Six-state clock model on the diamond lattice, with J₁, J₂, J₃ and J₄

The infinite diamond lattice has sites (0,0,0), (1,1,1), repeated with periods (2,2,0), (2,0,2) and (0,2,2), with metric R² = x² + y² + z². Each site has an angle φ that is a multiple of 60°, and H = Σ 2J cos(φᵢ − φⱼ), counting each pair once, with couplings labelled by symmetry class.

class | R² | example | pairs per site
1 | 3 | (0,0,0) to (1,1,1) | 2
2 | 8 | (0,0,0) to (2,2,0) | 6
3 | 11 | (0,0,0) to (−3,1,1) | 6
4 | 16 | (0,0,0) to (4,0,0) | 3

Bound the ground-state energy per site, E₀, for (J₁, J₂, J₃, J₄) = (−12, 4, −4, −1), (3, −2, −1, 2), (4, 1, 1, −1) and (−3, 1, 1, 1).

With spatial averages C = ⟨2cos(φᵢ − φⱼ)⟩, the energy per site is E = 2J₁C₁ + 6J₂C₂ + 6J₃C₃ + 3J₄C₄. An inequality that holds in every state of a small cluster can be averaged over all the cluster's symmetry images. That makes it a linear constraint on these moments in any configuration, periodic or not. Below, a, b, c, … are the values on a cluster's sites, in order, and brackets give the classes of their pairs. Each step adds a constraint that the last optimum violates, and minimizes E again. The steps were picked from a wider search, with the final certificate known.

For (−12, 4, −4, −1), E = −24C₁ + 24C₂ − 24C₃ − 3C₄. Term by term, E ≥ −150 at the moments (C₁, C₂, C₃, C₄) = (2, −2, 2, 2).
On the triangle a (0,0,0), b (2,2,0), c (1,1,1) [ac, bc in class 1; ab in 2], with [ab] for 2cos(a − b), 2[ab] − 3[ac] − 3[bc] ≥ −8 in all 6³ states, so L₁ = 4 − 3C₁ + C₂ ≥ 0. It was −4 at the last optimum; now linear programming gives E ≥ −118 at (2/3, −2, 2, 2).
On the triangle a (0,0,0), b (2,2,0), c (3,−1,1) [ab in 2; ac, bc in 3], 2[ab] − 3[ac] − 3[bc] ≥ −8 in all 6³ states, so L₂ = 4 + C₂ − 3C₃ ≥ 0. It was −4; now E ≥ −86 at (2/3, −2, 2/3, 2).
On (2,−2,0), (0,0,0), (2,0,2) [all pairs in class 2], [ab] + [ac] + [bc] ≥ −3 in all 6³ states, so L₃ = 1 + C₂ ≥ 0. It was −1; now E ≥ −78 at (1, −1, 1, 2).
On the tetrahedron a (−1,1,−1), b (0,0,0), c (2,2,0), d (1,1,1) [ab, bd, cd in 1; ad, bc in 2; ac in 3], −3[ab] − 2[ac] + 3[ad] + 3[bc] − 4[bd] − 3[cd] ≥ −12 in all 6⁴ states, so L₄ = 6 − 5C₁ + 3C₂ − C₃ ≥ 0. It was −3; now E ≥ −318/5 at (2/5, −1, 1, 2).
On the tetrahedron a (3,1,−1), b (2,−2,0), c (0,0,0), d (1,1,1) [cd in 1; ad, bc in 2; ab, ac, bd in 3], −2[ab] − [ac] + 2[ad] + [bc] − 2[bd] − [cd] ≥ −6 in all 6⁴ states, so L₅ = 6 − C₁ + 3C₂ − 5C₃ ≥ 0. It was −12/5; now E ≥ −54 at (2, 2, 2, 2).
The certificate is E + 54 = 4L₄ + 4L₅ + 3(2 − C₄), in which no term is negative. From above, a search of periodic cells suggests φ = 0° everywhere. Per cell 2cos(φᵢ − φⱼ) sums to 8 over 4, 24 over 12, 24 over 12 and 12 over 6 pairs, which matches the optimum, so E₀ = −54.
Relative to the ordering energy (a uniformly random configuration’s energy minus this one’s), 54, the gap went 178%, 119%, 59%, 44%, 18%, 0, and dropping one constraint reopens it to 18% (L₄) or 18% (L₅). For general couplings the multipliers are (−J₁ − J₂)/2 on L₄, (J₁ + 5J₂)/2 on L₅, −2J₁ − 12J₂ − 6J₃ on (2 − C₃) and −3J₄ on (2 − C₄). Varying J₃ alone, the proof holds for J₃ ≤ −4.

For (3, −2, −1, 2), E = 6C₁ − 12C₂ − 6C₃ + 6C₄. With L₁ to L₅, E ≥ −60 at (−2, 2, 2, −2).
On (0,0,0), (−2,2,0), (1,1,1) [ac in 1; ab in 2; bc in 3], −2[ab] + [ac] − [bc] ≥ −4 in all 6³ states, so L₆ = 4 + C₁ − 2C₂ − C₃ ≥ 0. It was −4; now E ≥ −36 at (−2, 2, −2, −2).
On (0,0,0), (4,0,0), (2,2,0) [ac, bc in 2; ab in 4], 2[ab] − [ac] − [bc] ≥ −4 in all 6³ states, so L₇ = 2 − C₂ + C₄ ≥ 0. It was −2; now E ≥ −240/7 at (−2, 2/7, 10/7, −12/7).
On the sites of L₆, −[ab] + [ac] − 2[bc] ≥ −4 in all 6³ states, so L₈ = 4 + C₁ − C₂ − 2C₃ ≥ 0. It was −8/7; now E ≥ −32 at (−2, 2/3, 2/3, −4/3).
On the sites of L₆, −[ab] + 2[ac] − [bc] ≥ −4 in all 6³ states, so L₉ = 4 + 2C₁ − C₂ − C₃ ≥ 0. It was −4/3; now E ≥ −30 at (−1, 1, 1, −1).
On the rectangle a (2,−2,0), b (0,0,0), c (3,−1,1), d (1,1,1) [ac, bd in 1; ab, cd in 2; ad, bc in 3], −2[ab] + 3[ac] − 3[ad] − 3[bc] + 3[bd] − 4[cd] ≥ −12 in all 6⁴ states, so L₁₀ = 2 + C₁ − C₂ − C₃ ≥ 0. It was −1; now E ≥ −24 at (−2, 2, −2, 0).
The certificate is E + 24 = 6L₇ + 6L₁₀. Take φ = 300° where x + y − z ≡ 0, 5 mod 8; otherwise φ = 120° (4-site cell). Per cell 2cos(φᵢ − φⱼ) sums to −8 over 8, 0 over 24, 24 over 24 and −24 over 12 pairs, and the moments are (−1, 0, 1, −2), so E₀ = −24.
Relative to the ordering energy, 24, the gap went 150%, 50%, 43%, 33%, 25%, 0, and dropping one constraint reopens it to 50% (L₇) or 25% (L₁₀). The simpler choice of φ = 240° where x ≡ 0 mod 2; otherwise φ = 60° (2-site cell) has moments (−2, 2, −2, 2), so the certificate's nonzero term is L₇ = 2, and it lies 6·2 = 12 above the lower bound.

For (4, 1, 1, −1), E = 8C₁ + 6C₂ + 6C₃ − 3C₄. With L₁ to L₁₀, E ≥ −40 at (−2, −1, −2, 2).
On the sites of L₁, 2[ab] + 3[ac] + 3[bc] ≥ −8 in all 6³ states, so L₁₁ = 4 + 3C₁ + C₂ ≥ 0. It was −3; now E ≥ −32 at (−1, −1, −2, 2).
On the sites of L₂, 2[ab] + 3[ac] + 3[bc] ≥ −8 in all 6³ states, so L₁₂ = 4 + C₂ + 3C₃ ≥ 0. It was −3; now E ≥ −26 at (−1, −1, −1, 2).
On the sites of L₄, 3[ab] + 2[ac] + 3[ad] + 3[bc] + 4[bd] + 3[cd] ≥ −12 in all 6⁴ states, so L₁₃ = 6 + 5C₁ + 3C₂ + C₃ ≥ 0. It was −3; now E ≥ −22 at (−2, 2, −2, 2).
The certificate is E + 22 = (6/5)L₁₂ + (8/5)L₁₃ + (4/5)(2 + C₃) + 3(2 − C₄). Take φ = 240° where x ≡ 0 mod 2; otherwise φ = 60° (2-site cell). Per cell 2cos(φᵢ − φⱼ) sums to −8 over 4, 24 over 12, −24 over 12 and 12 over 6 pairs, which matches the optimum, so E₀ = −22.
Relative to the ordering energy, 22, the gap went 82%, 45%, 18%, 0, and dropping one constraint reopens it to 16% (L₁₂) or 18% (L₁₃). As C₂ = 2 + L₁₂ − 3(2 + C₃), and C₂ ≤ 2 always, any configuration within ε of E₀ has 2 − (15/4)ε ≤ C₂ ≤ 2.

For (−3, 1, 1, 1), E = −6C₁ + 6C₂ + 6C₃ + 3C₄. With L₁ to L₁₃, E ≥ −114/5 at (6/5, −2/5, −6/5, −2).
On the sites of L₇, 2[ab] + [ac] + [bc] ≥ −4 in all 6³ states, so L₁₄ = 2 + C₂ + C₄ ≥ 0. It was −2/5; now E ≥ −22 at (4/3, 0, −4/3, −2).
On the sites of L₁₀, −2[ab] − 3[ac] + 3[ad] + 3[bc] − 3[bd] − 4[cd] ≥ −12 in all 6⁴ states, so L₁₅ = 2 − C₁ − C₂ + C₃ ≥ 0. It was −2/3; now E ≥ −108/5 at (6/5, −2/5, −6/5, −8/5).
On the regular octahedron a (2,0,−2), b (2,−2,0), c (0,0,0), d (4,0,0), e (2,2,0), f (2,0,2), add these lines, whose means follow the arrows:
  [ab] + [ac] + [ad] + [ae] + [bc] + [bd] + [bf] + [ce] + [cf] + [de] + [df] + [ef] → 12C₂
  [af] + [be] + [cd] → 3C₄
Over 6⁶ states the least sum is −6, so L₁₆ = 2 + 4C₂ + C₄ ≥ 0. It was −6/5; now E ≥ −18 at (4/3, 0, −2/3, −2).
The certificate is E + 18 = 6L₁₅ + 3L₁₆. Take φ = 180° where x + y − z ≡ 0, 1 mod 8; otherwise φ = 0° (4-site cell). Per cell 2cos(φᵢ − φⱼ) sums to 8 over 8, 0 over 24, −24 over 24 and −24 over 12 pairs, and the moments are (1, 0, −1, −2), so E₀ = −18.
Relative to the ordering energy, 18, the gap went 27%, 22%, 20%, 0, and dropping one constraint reopens it to 22% (L₁₅) or 20% (L₁₆). The simpler choice of φ = 240° where x ≡ 0 mod 2; otherwise φ = 60° (2-site cell) has moments (−2, 2, −2, 2), so the certificate's nonzero term is L₁₆ = 12, and it lies 3·12 = 36 above the lower bound.

The searches whose results were kept took 0.3 s.